Band bottom of a hexagonal array of quantum dots with plane group p31m

A particle in the infinite continuum has H = −∇²/(4π²) + V. The cell is spanned by two unit vectors 120° apart. With centres in fractional coordinates, V = −1.5 in discs of radius 0.11 centred at (1/3, 2/3) and (2/3, 1/3); V = −0.8 in discs of radius 0.05 centred at (0, 0.4), (0.4, 0) and (0.6, 0.6); and V = 0 elsewhere. Bound its least energy E₀.

Bounds are rounded outwards (lower ones down, upper ones up), and each term in a sum's upper bound is rounded up. Percentage widths come from the printed numbers.

The discs fill f = 2×π×0.11²/(√3/2) ≈ 0.0877879 and 3×π×0.05²/(√3/2) ≈ 0.027207 of the cell. So ⟨V⟩ ≈ −0.153447, its variance is σ² ≈ 0.1914, and −1.5 ≤ E₀ ≤ −0.1534. Wave vectors are listed in the reciprocal basis, so exp(2πi G·r) is periodic for integers G = (h, j), and |G|² = (4/3)[h² + hj + j²]. The ground state is periodic, and every wave but the constant has kinetic energy t = |G|² ≥ 4/3. Temple's bound fails, since 4/3 − 1.5 doesn't exceed ⟨V⟩. Capping all those t at 4/3 lowers H to 4/3 + V minus 4/3 times the projector on the constant. So E is a lower bound if 4/3 + V − E is positive, with harmonic mean at least 4/3. At E = −0.5219 that mean is 1/(0.0877879/(4/3 − 0.9781) + 0.027207/(4/3 − 0.2781) + 0.8850051/(4/3 + 0.5219)) ≈ 1.33344.

The Fourier coefficients are V(G) = Σ V f F S, where F = 2J₁(x)/x at x = 2π|G| × radius, and S is the mean of exp(−2πi G·r) over the centres. Let w sum |V(G)|² over a set of equivalent G, so that by Parseval the w total σ². Off the constant, H ≥ t − 1.5, so by the Schur complement any E below −1/6 with Σ w/(t − 1.5 − E) ≤ ⟨V⟩ − E is a lower bound. Try E = −0.3341, with F and w calculated from unrounded values:

G | count | t | x | F | S | w | w/(t − 1.1659) ≤
(1, 0) | 6 | 4/3 | 0.80, 0.36 | 0.922, 0.984 | −0.5, −0.206 | 0.0254647 | 0.15209
(1, 1) | 6 | 4 | 1.38, 0.63 | 0.779, 0.951 | 1, −0.436 − 0.709i | 0.05386 | 0.01901
(2, 0) | 6 | 16/3 | 1.60, 0.73 | 0.714, 0.936 | −0.5, 0.539 | 0.00778 | 0.00187
(2, 1) | 12 | 28/3 | 2.11, 0.96 | 0.537, 0.889 | −0.5, −0.064 + 0.438i | 0.01693 | 0.00208
(3, 0) | 6 | 12 | 2.39, 1.09 | 0.436, 0.859 | 1, 0.539 | 0.02729 | 0.00252
(2, 2) | 6 | 16 | 2.76, 1.26 | 0.305, 0.815 | 1, −0.064 + 0.438i | 0.00949 | 0.00064
(3, 1) | 12 | 52/3 | 2.88, 1.31 | 0.266, 0.801 | −0.5, −0.436 − 0.709i | 0.00942 | 0.00059
(4, 0) | 6 | 64/3 | 3.19, 1.45 | 0.166, 0.759 | −0.5, −0.206 | 0.00123 | 0.00007

The remaining 0.0399, or 21% of σ², has t ≥ 76/3 and adds at most 0.00166. The total, 0.18053, is under ⟨V⟩ − E ≥ 0.18065, so E₀ ≥ −0.3341, which beats −0.5219.

Now keep all waves below t = Λ, and write [g] for a function's matrix in them. Schur's bound subtracts ([V²] − [V]²)/(Λ − 1.5 − E) from [V]. Capping the kinetic energy at Λ replaces [V] by [1/(Λ + V − E)]⁻¹ − Λ + E, since a positive g is at least [1/g]⁻¹. Either way, E is a lower bound if t plus that matrix has no eigenvalue below E.

waves | Λ | Ritz (upper) | Schur | capped | width/(⟨V⟩ − E₀) | time
1 | 4/3 | −0.15 | −0.60 | −0.53 | 756% | 4 ms
7 | 4 | −0.172 | −0.252 | −0.243 | 141% | 4 ms
19 | 28/3 | −0.194 | −0.215 | −0.213 | 38% | 5 ms
73 | 28 | −0.2031 | −0.2054 | −0.2053 | 4.4% | 20 ms
199 | 76 | −0.20356 | −0.20407 | −0.20406 | 0.99% | 0.1 s
595 | 676/3 | −0.203706 | −0.203806 | −0.203805 | 0.20% | 1.8 s

So −0.203805 ≤ E₀ ≤ −0.203706. The table's percentages take ⟨V⟩ − E₀ as 0.050259. From 73 waves on, the width falls about as Λ^−1.5. The Ritz state has kinetic energy 0.062, and 16% and 2.8% of its weight in the two sets of discs, which fill 8.8% and 2.7%.

Second-order perturbation theory has Σw/t ≈ 0.01910 + 0.01347 + 0.00146 + 0.00181 + 0.00227 + 0.00059 + 0.00054 + 0.00006, plus at most 0.00158. Its energy, in [−0.1944, −0.1927], is provably too high.

At other strengths:

V scaled by | ⟨V⟩ | capped, one wave | E₀ from 199 waves
−1 | 0.1534 | 0.0778 | [0.12119, 0.12142]
0.25 | −0.0384 | −0.0497 | [−0.04101, −0.04098]
1 | −0.1534 | −0.5219 | [−0.20406, −0.20356]
4 | −0.6138 | −4.8138 | [−1.949, −1.931]